Testing a 2-RDM bound against second-order perturbation theory: 8 electrons in 7 orbitals of the molecule N=C=[Si]1CO1

The molecule C₂H₃NOSi (SMILES N=C=[Si]1CO1, with its heavy atoms numbered from the left). Bond lengths in Å: Si–C4 1.86; C4–H7, C4–H8 1.08. We keep 8 electrons in 7 localized RHF/6-31G orbitals, and freeze the other 36. Filled in the mean field: 1 = σ(C4–H7), 2 = σ(C4–H8), 3 = σ(Si–C4), 4 = p(O). Empty: 5 = σ*(Si–C4), 6 = σ*(C4–H8), 7 = σ*(C4–H7).

H = Σ h_pq E_pq + ½ Σ (pq|rs)(E_pq E_rs − δ_qr E_ps), where E_pq = a_p†a_q + b_p†b_q, and a and b annihilate up and down electrons. Our bounds are for this finite model, defined by these rounded integrals, with h_pq = h_qp, (pq|rs) = (qp|rs) = (rs|pq) and all others zero. Repulsion integrals under 15 were replaced by their mean field. All energies are in millihartree.
h11 = −3498, h22 = −3497, h33 = −3206, h44 = −2912, h55 = −2377, h66 = −2599, h77 = −2602, h12 = −142, h13 = −138, h14 = 56, h15 = −1, h16 = −25, h17 = −412, h23 = −137, h24 = −57, h25 = 5, h26 = −413, h27 = −25, h34 = −3, h35 = 538, h37 = 1, h46 = −3, h47 = 4, h56 = −14, h57 = −12, h67 = 63
(11|11) = 694, (11|22) = 406, (11|33) = 392, (11|44) = 275, (11|55) = 344, (11|66) = 411, (11|77) = 642, (22|22) = 695, (22|33) = 392, (22|44) = 275, (22|55) = 346, (22|66) = 641, (22|77) = 412, (33|33) = 542, (33|44) = 296, (33|55) = 451, (33|66) = 391, (33|77) = 391, (44|44) = 718, (44|55) = 285, (44|66) = 277, (44|77) = 277, (55|55) = 420, (55|66) = 346, (55|77) = 345, (66|66) = 642, (66|77) = 415, (77|77) = 643
(12|12) = 17, (13|13) = 22, (15|15) = 17, (16|16) = 21, (17|17) = 158, (23|23) = 21, (25|25) = 17, (26|26) = 157, (27|27) = 21, (35|35) = 111, (36|36) = 20, (37|37) = 20, (56|56) = 15, (57|57) = 15, (67|67) = 21
(11|12) = 17, (11|13) = 17, (11|25) = 19, (11|26) = 97, (11|27) = 29, (11|35) = −115, (11|36) = −24, (11|37) = 24, (11|47) = −23, (11|56) = 29, (22|12) = 17, (22|15) = 20, (22|16) = 29, (22|17) = 98, (22|23) = 18, (22|35) = −114, (22|36) = 24, (22|37) = −24, (22|46) = 23, (22|57) = 31, (33|13) = 26, (33|15) = −20, (33|16) = −17, (33|17) = 87, (33|23) = 25, (33|25) = −21, (33|26) = 88, (33|27) = −17, (33|35) = −78, (33|67) = −27, (44|17) = 37, (44|26) = 38, (44|35) = −17, (44|46) = −43, (44|47) = 43, (44|67) = −19, (55|17) = 77, (55|26) = 76, (55|35) = −41, (55|67) = −19, (66|16) = 22, (66|17) = 101, (66|35) = −116, (66|36) = 17, (66|37) = −16, (66|46) = 24, (66|57) = 25, (77|26) = 101, (77|27) = 22, (77|35) = −117, (77|36) = −16, (77|37) = 17, (77|47) = −24, (77|56) = 23
(12|16) = 16, (12|27) = 16, (13|15) = −16, (13|37) = 17, (16|67) = 18, (17|26) = 41, (17|35) = −44, (23|25) = −16, (23|36) = 17, (26|35) = −44, (27|67) = 18, (36|56) = −15, (37|57) = −15

To see why a bound on the energy E of the lowest singlet is loose, we weaken the correlation. Let F = Σ ε_p n_p, where ε is the diagonal of the Fock matrix, and replace H by F + λ(H − F). Does the bound get the energy right to second order in λ, and which conditions make it do so? The variational 2-RDM (two-electron reduced density matrix) lower bound, or bootstrap, is a semidefinite program. Its unknowns are the one- and two-body moments (expectation values), and it minimizes ⟨H⟩ under conditions that the true state meets. The moments that it finds, the minimizer, need not be those of any state. They can be taken real, and averaged over spin rotations. We start with the sum rules ⟨N⟩ = 8, ⟨E_pq N⟩ = 8⟨E_pq⟩ and ⟨S²⟩ = 0, and with ⟨O†O⟩ ≥ 0 for every O that removes two electrons (the P condition), adds two (Q) or moves one (G). At each step we try further conditions, shortlist them by their results, and from that list keep the cheapest that gains at least two thirds as much as the best, as λ → 0 when we aim at weak coupling and otherwise at λ = 1. But if we aim at weak coupling and some get the second order right, we keep the cheapest of those.

For orbital 1, say, α1 = a1†a1, β1 = b1†b1, α1′ = 1 − α1, n1 = E11, m1 = 2 − n1, S1 is its spin, and z1 projects on zero occupation. A configuration lists the number of electrons in each orbital. The upper bound comes from a trial state, here the lowest singlet eigenvector, at −15601.293. Its main configurations, with their weights rounded down, are 2222000 97.1%, 2202200 0.86%, 0222002 0.73%, 2022020 0.72%, 2112110 0.15%, 1212101 0.15%. Numbers are computed in floating point unless they are called proved. Proved bounds are rounded outwards. Unproved energies and gains can be off by 1 in their last digit, as we round them so that they add up. Working uses the printed numbers, an expectation value given without working uses the unrounded moments, and a 0 may be a small number rounded.

The ε_p = h_pp + Σ_i [2(pp|ii) − (pi|pi)], summed over filled i, are −697, −694, −547, −502, 330, 643 and 643. The mean-field determinant has ⟨H⟩ = −15553.
Second-order perturbation theory lowers the energy by λ² times the sum over excitations of a squared matrix element divided by the rise in F. That is 158²/2680 ≈ 9.31 for 11→77, 157²/2674 ≈ 9.22 for 22→66, 111²/1754 ≈ 7.02 for 33→55, 4·44²/2214 ≈ 3.50 for 23→56, 4·44²/2217 ≈ 3.49 for 13→57, 4·41²/2677 ≈ 2.51 for 12→67, 20²/2380 ≈ 0.17 for 33→66, 20²/2380 ≈ 0.17 for 33→77 and 0.62 for the rest, which add up to 36.01.

At λ = 1, ½ and ¼, the lowest singlet's energy less the determinant's, divided by λ², is −48.293, −40.843 and −38.213. The gaps that P, Q and G leave, divided by λ², are 2.868, 1.504 and 1.159. Their limit as λ → 0 comes from another semidefinite program, for the first- and second-order changes in the moments, and is 0.951. It isn't zero, so P, Q and G get even the second-order energy wrong.

Step 1. We aim at weak coupling, and look at λ = ¼, with the lowest eigenvector there as the trial state. We show a few of the moments, rounded, in units of 10⁻⁵. We mostly pick ones that differ a lot from the trial state's, or that a test below depends on.
moment | meaning | trial state | minimizer
m1m2 | holes in σ(C4–H7) times holes in σ(C4–H8) | 6 | 21
m1m3 | holes in σ(C4–H7) times holes in σ(Si–C4) | 10 | 24
n5n7 | electrons in σ*(Si–C4) times electrons in σ*(C4–H7) | 10 | 25
n6n7 | electrons in σ*(C4–H8) times electrons in σ*(C4–H7) | 6 | 21
E31² | a pair from σ(C4–H7) to σ(Si–C4) | 15 | 30
E61² | a pair from σ(C4–H7) to σ*(C4–H8) | −390 | −784
E72² | a pair from σ(C4–H8) to σ*(C4–H7) | −391 | −784
Against the trial state, the minimizer changes the terms of H that move no electrons by +0.076. Among the others, it saves most on moving a pair from σ(C4–H7) to σ*(C4–H8) (−0.021), then a pair from σ(C4–H8) to σ*(C4–H7) (−0.021), then a pair from σ(Si–C4) to σ*(C4–H7) (−0.020).
With K = n5 + n6 + n7 electrons excited, ⟨K(K − 1)⟩/⟨K⟩ would be 1 for double excitations alone. It is 1.00 in the trial state and 1.43 in the minimizer, whose excitations come in larger bunches.

To leading order, a double excitation's probability is the square of its amplitude, the moment that moves two electrons from given filled to given empty spin orbitals. So the sum of those squares, divided by half the number of excited electrons, should be at most 1 to that order. It is 0.999 in the trial state and 1.043 in the minimizer, which gets more amplitude than it pays for in excited electrons.

To find the numbered tests, we scan thousands of simple inequalities at the minimizer, and pick a few that it breaks, favouring short ones with a large estimated gain.

Erdahl's T2 condition is ⟨O†O + OO†⟩ ≥ 0 for any sum O of products of a creator followed by two annihilators. The three-body terms cancel.
(1) This tests the amplitude for moving a pair from σ(C4–H7) to σ(Si–C4) with the T2 operators u = E31a7, v = E37a1 and w = E13a7, writing (u,v) for ⟨u†v + vu†⟩.
(u,u) = ⟨m1 − ½ m1m3 − ½ m1n7 + ½ m3n7 − 2 S1·S3⟩ = 71 − ½(24) − ½(129) + ½(25) − 2(1) = 5
(v,v) = ⟨m1 − ½ m1m3 − ½ m1n7 + ½ m3n7 − 2 S3·S7⟩ = 71 − ½(24) − ½(129) + ½(25) − 2(−1) = 9
(w,w) = ⟨m3 − ½ m1m3 + ½ m1n7 − ½ m3n7 − 2 S1·S3⟩ = 83 − ½(24) + ½(129) − ½(25) − 2(1) = 121
(u,v) = ⟨−½ m1 + ¼ m1m3 + ¼ m1n7 − ¼ m3n7 + S1·S3 − S1·S7 + S3·S7⟩ = −½(71) + ¼(24) + ¼(129) − ¼(25) + 1 − (−10) + (−1) = 6.5
(u,w) = ⟨E31²⟩ = 30
(v,w) = ⟨−½ E31²⟩ = −½(30) = −15
For O = 3u − 2v − w, (O,O) = 9(5) + 4(9) + 121 − 12(6.5) − 6(30) + 4(−15) = −116, which is impossible. The trial state gives 69.

T1 is like T2, but for products of three annihilators. T2′ extends T2 by letting each of its two squares add its own single annihilators, on any of the same orbitals, to O. Braces limit O to some orbitals. Three sets in braces give the orbitals for each of O's three factors. Doublet or quartet limits O to that spin. We can ask that a few orbitals have a positive reduced density matrix, with only the electron numbers and spins that the other orbitals can complete. Its higher moments are new unknowns, shared with any other condition on those orbitals.
A condition's cost is its number of Lagrange multipliers: one for an equation or inequality, and r(r + 1)/2 for each spin block with r rows, which makes 3724 for P, Q and G.
Several candidates are chosen in advance, with each factor on all the filled or all the empty orbitals. They include two blocks of T2′ that we already expect, together, to get the second order right. To search for good orbitals for another condition, we estimate the gains of many choices at the λ that we look at, solve with up to three of the most promising, and list the best at that λ. Other candidates may just take the orbitals of a numbered test. In all we solve with 19 conditions, and list 12.
condition | cost | gap/λ² at 1 | at ½ | at ¼ | as λ → 0
T2 on {1,3,7} | 423 | 2.791 | 1.423 | 1.081 | 0.880
quartet T1 | 630 | 2.320 | 1.370 | 1.119 | 0.951
T2 on {2,3,5,6}†{2,3}{5,6} | 664 | 2.549 | 1.131 | 0.783 | 0.582
T1 on {1,2,3,4}{5,6,7}{5,6,7} | 744 | 1.810 | 0.478 | 0.200 | 0.082
doublet T1 on {2,3,5,6,7} | 820 | 1.866 | 0.671 | 0.412 | 0.292
density matrix of {1,2,3,7} | 902 | 1.875 | 0.820 | 0.559 | 0.403
T2′ on {1,2,6,7}†{1,2}{6,7} | 956 | 2.483 | 1.097 | 0.744 | 0.548
T1 on {1,2,3,4}{1,2,3,4}{5,6,7} | 1347 | 1.697 | 0.388 | 0.145 | 0.048
T2 on {5,6,7}†{1,2,3,4}{1,2,3,4} | 1347 | 2.868 | 1.504 | 1.159 | 0.951
T2′ on {1,2,3,4}†{5,6,7}{5,6,7} | 1353 | 2.479 | 0.891 | 0.447 | 0.131
T2′ on {5,6,7}†{1,2,3,4}{1,2,3,4} | 2124 | 2.560 | 0.900 | 0.405 | 0.084
T2′ on {1,2,3,4}†{5,6,7}{5,6,7} plus T2′ on {5,6,7}†{1,2,3,4}{1,2,3,4} | 3477 | 2.416 | 0.797 | 0.338 | 0.000
The cheapest that gets the second order right, to these digits, is T2′ on {1,2,3,4}†{5,6,7}{5,6,7} plus T2′ on {5,6,7}†{1,2,3,4}{1,2,3,4}. We keep T2′ on {1,2,3,4}†{5,6,7}{5,6,7} plus T2′ on {5,6,7}†{1,2,3,4}{1,2,3,4}.

Step 2. We aim at full strength, and look at λ = 1. The unit is now 10⁻⁴.
moment | meaning | trial state | minimizer
m1m2 | holes in σ(C4–H7) times holes in σ(C4–H8) | 15 | 105
m1n6 | holes in σ(C4–H7) times electrons in σ*(C4–H8) | 17 | 104
m1n7 | holes in σ(C4–H7) times electrons in σ*(C4–H7) | 329 | 369
E21² | a pair from σ(C4–H7) to σ(C4–H8) | 28 | 53
E53² | a pair from σ(Si–C4) to σ*(Si–C4) | −1872 | −1999
Against the trial state, the minimizer changes the terms of H that move no electrons by +4.56. Among the others, it saves most on moving a pair from σ(Si–C4) to σ*(Si–C4) (−1.41), then a pair from σ(C4–H8) to σ*(C4–H8) (−1.25), then a pair from σ(C4–H7) to σ*(C4–H7) (−1.22).
⟨K(K − 1)⟩/⟨K⟩ is 1.85, against 1.04 in the trial state.

(2) This tests the amplitude for moving a pair from σ(C4–H7) to σ(Si–C4) with the T1 operators u = a1b1a7, v = a2b2a7 and w = a3b3a7.
(u,u) = ⟨α1β1α7 + α1′β1′α7′⟩ = ⟨½ n7 + z1 − ½ m1n7⟩ = ½(199) + 88 − ½(369) = 3
(v,v) = ⟨α2β2α7 + α2′β2′α7′⟩ = ⟨½ n7 + z2 − ½ m2n7⟩ = ½(199) + 88 − ½(104) = 135.5
(w,w) = ⟨α3β3α7 + α3′β3′α7′⟩ = ⟨½ n7 + z3 − ½ m3n7⟩ = ½(199) + 108 − ½(105) = 155
(u,v) = ⟨a2†b2†b1a1⟩ = ⟨½ E21²⟩ = ½(53) = 26.5
(u,w) = ⟨a3†b3†b1a1⟩ = ⟨½ E31²⟩ = ½(56) = 28
(v,w) = ⟨a3†b3†b2a2⟩ = ⟨½ E32²⟩ = ½(57) = 28.5
For O = 7u − v − w, (O,O) = 49(3) + 135.5 + 155 − 14(26.5) − 14(28) + 2(28.5) = −268.5, which is impossible. The trial state gives 80.

We solve with 11 conditions, and list 6.
condition | cost | gap/λ² at 1 | at ½ | at ¼ | as λ → 0
(2) with any coefficients | 6 | 2.298 | 0.714 | 0.291 | 0.000
T1 on {1,2,3,4}{5,6,7}{5,6,7} | 744 | 1.727 | 0.418 | 0.146 | 0.000
density matrix of {1,2,6,7} | 902 | 1.586 | 0.494 | 0.208 | 0.000
T2 on {1,2,3,5,6,7}†{2,3}{5,6} | 1476 | 1.762 | 0.501 | 0.205 | 0.000
T1 on {1,2,3}{5,6,7}{1,2,3,6,7} | 1497 | 0.874 | 0.213 | 0.083 | 0.000
T2 on {5,6,7}†{1,2,3,4}{5,6,7} | 3294 | 1.547 | 0.418 | 0.176 | 0.000
We keep T1 on {1,2,3}{5,6,7}{1,2,3,6,7}.

Step 3. We aim at full strength, and look at λ = 1.
moment | meaning | trial state | minimizer
m1m2 | holes in σ(C4–H7) times holes in σ(C4–H8) | 15 | 36
m1n6 | holes in σ(C4–H7) times electrons in σ*(C4–H8) | 17 | 37
m2n7 | holes in σ(C4–H8) times electrons in σ*(C4–H7) | 17 | 37
E53² | a pair from σ(Si–C4) to σ*(Si–C4) | −1872 | −1915
E62² | a pair from σ(C4–H8) to σ*(C4–H8) | −1718 | −1741
Against the trial state, the minimizer changes the terms of H that move no electrons by +2.10. Among the others, it saves most on moving a pair from σ(Si–C4) to σ*(Si–C4) (−0.48), then a pair from σ(C4–H8) to σ*(C4–H8) (−0.36), then a pair from σ(C4–H7) to σ*(C4–H7) (−0.36).
⟨K(K − 1)⟩/⟨K⟩ is 1.21, against 1.04 in the trial state.

We solve with 10 conditions, and list 5.
condition | cost | gap/λ² at 1 | at ½ | at ¼ | as λ → 0
T2′ on {1,3,5} | 606 | 0.874 | 0.213 | 0.082 | 0.000
T1 on {1,2,3,4}{5,6,7}{5,6,7} | 744 | 0.867 | 0.210 | 0.082 | 0.000
density matrix of {1,2,3,5} | 902 | 0.729 | 0.161 | 0.057 | 0.000
quartet T2 on {1,2,3,5,7} | 1275 | 0.799 | 0.172 | 0.061 | 0.000
T2 on {1,2,3,4}†{1,2,3,4}{5,6,7} | 5832 | 0.866 | 0.212 | 0.081 | 0.000
We keep the density matrix of {1,2,3,5}.

Step 4. We aim at full strength, and look at λ = 1.
moment | meaning | trial state | minimizer
n5 | electrons in σ*(Si–C4) | 219 | 232
m2n5 | holes in σ(C4–H8) times electrons in σ*(Si–C4) | 27 | 40
n6n7 | electrons in σ*(C4–H8) times electrons in σ*(C4–H7) | 13 | 25
E53² | a pair from σ(Si–C4) to σ*(Si–C4) | −1872 | −1911
E71² | a pair from σ(C4–H7) to σ*(C4–H7) | −1725 | −1743
Against the trial state, the minimizer changes the terms of H that move no electrons by +1.87. Among the others, it saves most on moving a pair from σ(Si–C4) to σ*(Si–C4) (−0.44), then a pair from σ(C4–H7) to σ*(C4–H7) (−0.29), then a pair from σ(C4–H8) to σ*(C4–H8) (−0.29).

We solve with 7 conditions, and list 4.
condition | cost | gap/λ² at 1 | at ½ | at ¼ | as λ → 0
T1 on {1,2,3,4}{1,2,3,4}{5,6,7} | 1347 | 0.729 | 0.161 | 0.057 | 0.000
T1 on {2,5,6,7}{1,2,3,6,7}{1,3,5,6,7} | 2556 | 0.604 | 0.139 | 0.049 | 0.000
T1 on {1,2,3,5,6,7} | 2695 | 0.585 | 0.136 | 0.048 | 0.000
T2′ on {1,2,3,7}†{1,5,7}{1,2,3,7} | 4761 | 0.699 | 0.148 | 0.051 | 0.000
We keep T1 on {2,5,6,7}{1,2,3,6,7}{1,3,5,6,7}.

At λ = 1 the gap is now 0.604, and the error in the second-order energy has gone from 0.951 to 0.000. Leaving out each addition in turn would lose 0.064, 0.000, 0.076 and 0.125 at λ = 1. For comparison, P, Q and G would leave 0.683 with all of T1 at a cost of 6958, or 0.052 with all of T2′ at a cost of 74781.

For the conditions that we kept, the Lagrange multipliers write H as a constant plus terms with nonnegative expectation values (a sum-of-squares certificate, too long to print). Rounding them and the trial state, checking in exact arithmetic and rounding the result outwards proves −15601.898 ≤ E ≤ −15601.292.
Evaluating the certificate in the trial state shows where the remaining gap is, rounded so as to add up: 0.010 in P, 0.024 in Q, 0.214 in G, 0.034 in T2′ on {1,2,3,4}†{5,6,7}{5,6,7} plus T2′ on {5,6,7}†{1,2,3,4}{1,2,3,4}, 0.012 in T1 on {1,2,3}{5,6,7}{1,2,3,6,7}, 0.054 in the density matrix of {1,2,3,5} and 0.256 in T1 on {2,5,6,7}{1,2,3,6,7}{1,3,5,6,7}.